Zero-point energy of ⁷⁵As³¹P from local energies

The ¹Σ⁺ state of ⁷⁵As³¹P, not rotating, is modelled in cm⁻¹ on the whole line by

H = −1.969 d²/dx² + V, V = 45730y² + 1600y³ + 600y⁴, y = 1 − e⁻ˣ < 1.

Here x = 1.6(r − 2.024) for a bond length r in Å, and the reduced mass 21.914 u gives the kinetic coefficient K = 1.969. V was fitted to CCSD(T)/def2-TZVPP energies from 1.80 to 2.28 Å (rms error 0.2 cm⁻¹ about its unrounded minimum) and made to keep a single well outside that range; the rounded numbers define H.

Enclose the lowest eigenvalue E₀, and test the spectroscopic formulas for ⁷⁵As³¹P against it. All claims are about this model, not about experiment.

Bounds, including any figure marked "at least", are rounded outwards (lower ones down, upper ones up). Slacks and percentages come from the printed numbers.

Expanding, V = 45730(x² − 0.965x³ + 0.544x⁴ + …). Perturbation theory then gives levels Y₀₀ + ωₑ(v + ½) − ωₑxₑ(v + ½)², with ωₑ = 2√(1.969·45730) = 600.1412167, ωₑxₑ = 1.8314311 and Dunham's constant Y₀₀ = 0.0005492.

A Morse curve D(y − η)² has levels (2v + 1)√(KD)(1 − η) − K(v + ½)². With D = 44672 and η = −0.00013, V minus that curve is about −0.000755 − 11.61y + 1058y² + 1600y³ + 600y⁴, which is at least −0.033 (lowest at y = 0.005). So

E₀ ≥ √(1.969·44672)·1.00013 − 1.969/4 − 0.033 ≥ 296.09.

For A = d/dx + W(y), H = K A†A + U with U = V − KW² + K(1 − y)dW/dy, so E₀ ≥ min U. A linear W repeats the Morse comparison. A term wy² in W would cancel the 1600y³ at w ≈ 2.67, and keeps U bounded below for |w| < √(600/1.969) = 17.5. Take

W = −0.48251 + 152.395y + 2.665y²,
U ≈ 299.6073 − 0.00153y − 3.952y² + 0.6495y³ + 586y⁴.

U has minima 299.6006 at y = −0.058 and 299.6007 at y = 0.058, so E₀ ≥ 299.600. That removes 99.6% of the Morse bound's slack. It is still 0.013 under the best upper bound below, 299.6132667. In an uncertified grid solution the discarded K⟨A†A⟩ accounts for under 10⁻⁵ cm⁻¹, and the rest is the mean of U above the bound.

From above, take φ = exp(−151.93x − 152.4e⁻ˣ). Integrating by parts, 304.8⟨yⁿ⁺¹⟩ = (0.94 − n)⟨yⁿ⟩ + n⟨yⁿ⁻¹⟩, so ⟨y⟩ = 0.003084, ⟨y²⟩ = 0.00328023281, ⟨y³⟩ = 8.8285×10⁻⁶ and ⟨y⁴⟩ = 3.2226×10⁻⁵. The kinetic energy is 1.969·151.93/2, and

E₀ ≤ ⟨H⟩ ≈ 149.575085 + 150.005046 + 0.014126 + 0.019336, at most 299.61360.

The local energy Hφ/φ ≈ 299.641 − 18y − 1.521y² + 1600y³ + 600y⁴ has variance σ² = 0.55110. Also V ≥ 44600y², which puts E₁ above 884.5. Temple's inequality, E₀ ≥ ⟨H⟩ − σ²/(E₁ − ⟨H⟩), then lowers ⟨H⟩ by 0.55110/(884.5 − 299.61360) ≈ 0.000942, to E₀ ≥ 299.61265.

Now multiply φ by a polynomial F(y). Any positive ψ gives Barta's bound E₀ ≥ min Hψ/ψ, which is the factorization with W = −ψ′/ψ; a linear program chooses F for it. Temple's bound uses the F of lowest energy (Ritz's). Each slack is the distance below 299.6132667, relative to the anharmonic shift |E₀ − ωₑ/2| = 0.457.

degree ≤ | Barta | slack | Temple | slack | Ritz (upper) | time
0 | −2870.45 | 694000% | 299.61265 | 0.13% | 299.61360 | 300 ms
2 | 289.62 | 2190% | 299.61266 | 0.13% | 299.61357 | 400 ms
4 | 299.566 | 10% | 299.6132663 | 8.8×10⁻⁵% | 299.6132668 | 600 ms
6 | 299.6119 | 0.30% | 299.6132666 | 2.2×10⁻⁵% | 299.6132667 | 700 ms
8 | 299.613253 | 0.0030% | 299.6132666 | 2.2×10⁻⁵% | 299.6132667 | 1.6 s

Barta's certificate for degree ≤ 6 is F = 1 + 0.0125516y + 0.00765y² − 0.882y³ − 0.923y⁴ − 0.643y⁵ + 1.43y⁶. Its local energy dips to 299.61202 at y = −0.112, 299.61197 at y = −0.008 and 299.61198 at y = 0.088, while φ has an rms width of 0.057 in y. Sturm's theorem shows that neither F nor (H − 299.6119)(Fφ)/φ has a root with y ≤ 1.

Barta's bound passes Temple's for φ alone at degree 8. For ⁷⁵As³¹P the best enclosure is 299.6132666 ≤ E₀ ≤ 299.6132667 cm⁻¹. Hence ωₑ/2 = 300.071 is too high by at least 0.45, ωₑ/2 − ωₑxₑ/4 = 299.612751 is too low by at least 0.00051 and ωₑ/2 − ωₑxₑ/4 + Y₀₀ = 299.6132998 is too high by at least 3.3×10⁻⁵.

Gaps and ratios use the printed bounds unless stated. Intermediate decimals and uncertified values are each rounded from full precision, but the tested formulas use the printed constants. The final lower bound is the table's at degree 6, and the worked certificates are lower rungs.